Band bottom of a hexagonal array of antidots with space group P6/mmm

A particle in the infinite continuum has H = −∇²/(4π²) + V. The cell is spanned by two unit vectors 120° apart and a perpendicular one of length 1. With centres in fractional coordinates, V = 2.5 in a ball of radius 0.3 centred at (0, 0, 0); and V = 0 elsewhere. Bound its least energy E₀.

Bounds are rounded outwards (lower ones down, upper ones up), and each term in a sum's upper bound is rounded up. Percentage widths come from the printed numbers.

The balls fill f = (4π/3)×0.3³/(√3/2) ≈ 0.13059 of the cell. So ⟨V⟩ ≈ 0.32648, its variance is σ² ≈ 0.7096, and 0 ≤ E₀ ≤ 0.327. Wave vectors are listed in the reciprocal basis, so exp(2πi G·r) is periodic for integers G = (h, j, l), and |G|² = (4/3)[h² + hj + j² + 0.75l²]. The ground state is periodic, and every wave but the constant has kinetic energy t = |G|² ≥ 1. Temple's bound is ⟨V⟩ − σ²/(1 − ⟨V⟩) ≥ −0.73, no better than min V. Capping all those t at 1 lowers H to 1 + V minus the projector on the constant. So E is a lower bound if 1 + V − E is positive, with harmonic mean at least 1. At E = 0.095 that mean is 1/(0.13059/3.405 + 0.86941/0.905) ≈ 1.0010.

The Fourier coefficients are V(G) = V f F S, where F = 3(sin x − x cos x)/x³ at x = 2π|G| × radius, and S is the mean of exp(−2πi G·r) over the centres. Let w sum |V(G)|² over a set of equivalent G, so that by Parseval the w total σ². Off the constant, H ≥ t, so by the Schur complement any E below 1 with Σ w/(t − E) ≤ ⟨V⟩ − E is a lower bound. Try E = −0.048, with F and w calculated from unrounded values:

G | count | t | x | F | S | w | w/(t + 0.048) ≤
(0, 0, 1) | 2 | 1 | 1.88 | 0.687 | 1 | 0.1006 | 0.0960
(1, 0, 0) | 6 | 4/3 | 2.18 | 0.600 | 1 | 0.2300 | 0.1666
(1, 0, 1) | 12 | 7/3 | 2.88 | 0.382 | 1 | 0.1867 | 0.0785
(1, 1, 0) | 6 | 4 | 3.77 | 0.138 | 1 | 0.0122 | 0.0031
(0, 0, 2) | 2 | 4 | 3.77 | 0.138 | 1 | 0.00405 | 0.0011
(1, 1, 1) | 12 | 5 | 4.21 | 0.045 | 1 | 0.00263 | 0.0006
(2, 0, 0) | 6 | 16/3 | 4.35 | 0.022 | 1 | 0.000299 | 0.0001
(1, 0, 2) | 12 | 16/3 | 4.35 | 0.022 | 1 | 0.000598 | 0.0002

The remaining 0.1725, or 24% of σ², has t ≥ 19/3 and adds at most 0.0271. The total, 0.3733, is under ⟨V⟩ − E ≥ 0.3744, so E₀ ≥ −0.048, which is worse than 0.095, and even than min V.

Now keep all waves below t = Λ, and write [g] for a function's matrix in them. Schur's bound subtracts ([V²] − [V]²)/(Λ − E) from [V]. Capping the kinetic energy at Λ replaces [V] by [1/(Λ + V − E)]⁻¹ − Λ + E, since a positive g is at least [1/g]⁻¹. Either way, E is a lower bound if t plus that matrix has no eigenvalue below E.

waves | Λ | Ritz (upper) | Schur | capped | width/(⟨V⟩ − E₀) | time
1 | 1 | 0.33 | −0.25 | 0.09 | 137% | 4 ms
21 | 4 | 0.156 | 0.132 | 0.139 | 9.7% | 5 ms
59 | 19/3 | 0.155 | 0.141 | 0.144 | 6.3% | 10 ms
145 | 12 | 0.1521 | 0.1479 | 0.1483 | 2.2% | 37 ms
405 | 25 | 0.1515 | 0.1499 | 0.1500 | 0.86% | 0.3 s
1057 | 44 | 0.15110 | 0.15049 | 0.15051 | 0.34% | 3.4 s

So 0.15051 ≤ E₀ ≤ 0.15110. The table's percentages take ⟨V⟩ − E₀ as 0.17538. From 145 waves on, the width falls about as Λ^−1.4. The Ritz state has kinetic energy 0.081, and 2.8% of its weight in the balls, which fill 13%.

Second-order perturbation theory has Σw/t ≈ 0.1006 + 0.1725 + 0.0800 + 0.0031 + 0.0010 + 0.0005 + 0.0001 + 0.0001, plus at most 0.0273. Its energy, in [−0.059, −0.031], is provably too low.

At other strengths:

V scaled by | ⟨V⟩ | capped, one wave | E₀ from 405 waves
−1 | −0.326 | −1.693 | [−1.0890, −1.0816]
0.25 | 0.082 | 0.051 | [0.0632, 0.0635]
1 | 0.326 | 0.095 | [0.1500, 0.1515]
4 | 1.306 | 0.120 | [0.2347, 0.2420]